Gap at charge neutrality of a Dirac cone in a rectangular superlattice with plane group p2mg

In the infinite plane, H = σ·p + U + mσz with p = −i∇ and

U = 0
m = 0.1 − 0.2 C₁ − 0.1 C₂
C₁ = cos y
C₂ = sin x sin 2y

The coordinates are the phases of the reciprocal basis vectors b₁ and b₂, the second anticlockwise of the first, and energies are in units of ħ|b₁| times the cone's velocity. Reciprocal vectors G = (h, j) have integer entries, and |G|² = h² + 0.5j². Number the bands in order as …, −1, 1, …, continuing from the bare cones. Bound Δ = min E₁(k) − max E₋₁(k).

Bounds, including those on ‖W‖ and |k| below, are rounded outwards (lower ones down, upper ones up). Percentages and bounds on Δ come from the printed numbers.

Subdivision bounds the two entries of W = U + mσz: −0.16 ≤ 0.1 − 0.2 C₁ − 0.1 C₂ ≤ 0.36 and −0.36 ≤ −0.1 + 0.2 C₁ + 0.1 C₂ ≤ 0.16. So ‖W‖ ≤ 0.36.

H has no lowest level, so a truncated matrix A gives no bound by itself. In the window |E| < 0.66, and for |k| ≤ 0.613, an omitted wave keeps a margin d = |G| − 0.613 − 0.36 − 0.66. If every d is positive, the omitted block of H − E has an inverse between ±1/d, even while W is being switched on. So by the Schur complement, with N states kept, bands −1 and 1 lie between levels N/2 and N/2 + 1 of A − R and the same levels of A + R, where R = Σ W|p⟩⟨p|W/d over the omitted states. A bound counts only if it falls inside the window. Where a coarse search puts the edges:

states | least d | E₋₁ at Γ, in A | certified | E₁ at Γ, in A | certified
22 | (√3 − 0.613) − 1.02 ≈ 0.10 | −0.0925 | [−0.117, −0.067] | 0.0925 | [0.067, 0.117]
46 | (√5.5 − 0.613) − 1.02 ≈ 0.71 | −0.09231 | [−0.09245, −0.09218] | 0.09231 | [0.09218, 0.09245]
94 | (√11 − 0.613) − 1.02 ≈ 1.68 | −0.09233 | [−0.09234, −0.09232] | 0.09233 | [0.09232, 0.09234]

In A, E₋₁ is too low with 22 states and too high with 46 states, and E₁ is too low with 46 states and too high with 22 states. The lattice's symmetries, with the spin turned to match and time reversed for each reflection, leave 1/4 of the zone, a quadrilateral with corners Γ = (0, 0), Y = (0, 1/2), X = (1/2, 0) and S = (1/2, 1/2).

k | bare cones | E₋₁ | E₁
Γ | 0, 0 | [−0.093, −0.092] | [0.092, 0.093]
Y | −0.35, 0.35 | [−0.274, −0.273] | [0.273, 0.274]
X | −0.50, 0.50 | [−0.509, −0.508] | [0.508, 0.509]
S | −0.61, 0.61 | [−0.570, −0.569] | [0.569, 0.570]

A is affine in k. On a triangle, the top Ritz value of A + R in the centre's states up to band −1 is convex, and so greatest at a corner. Six triangles give E₋₁ ≤ −0.042:

corners | top Ritz value there
Γ, (0, 1/4), (1/4, 1/4) | −0.050, −0.155, −0.281
Γ, (1/4, 0), (1/4, 1/4) | −0.042, −0.252, −0.294
(0, 1/4), Y, (1/4, 1/4) | −0.170, −0.256, −0.257
(1/4, 0), X, (1/4, 1/4) | −0.261, −0.499, −0.285
(1/4, 1/4), Y, S | −0.300, −0.198, −0.536
(1/4, 1/4), X, S | −0.302, −0.471, −0.549

For E₁, add to A − R a large multiple of the projector on the centre's states up to band −1. By its rank, the least eigenvalue is still at most the level that bounds E₁. That is concave, and so least at a corner. Six triangles give E₁ ≥ 0.042:

corners | least eigenvalue there
Γ, (0, 1/4), (1/4, 1/4) | 0.050, 0.155, 0.281
Γ, (1/4, 0), (1/4, 1/4) | 0.042, 0.252, 0.294
(0, 1/4), Y, (1/4, 1/4) | 0.170, 0.256, 0.256
(1/4, 0), X, (1/4, 1/4) | 0.261, 0.499, 0.285
(1/4, 1/4), Y, S | 0.300, 0.198, 0.536
(1/4, 1/4), X, S | 0.302, 0.471, 0.549

Conversely, E₋₁ ≥ −0.09234 at Γ and E₁ ≤ 0.09234 there too, so Δ ≤ 0.18468. The slack is the distance to that, as a share of its size. Now bisect the worst cell repeatedly, each half keeping its parent's bound if that is better.

triangles | max E₋₁ ≤ | min E₁ ≥ | Δ ≥ | slack | time
6 + 6 | −0.042 | 0.042 | 0.084 | 55% | 0.2 s
24 + 24 | −0.09198 | 0.09198 | 0.18396 | 0.39% | 0.9 s

So 0.18396 ≤ Δ ≤ 0.18468. Discarding the cells whose bounds rule them out puts the maximum within 0.016 of Γ and the minimum within 0.016 of Γ, up to symmetry.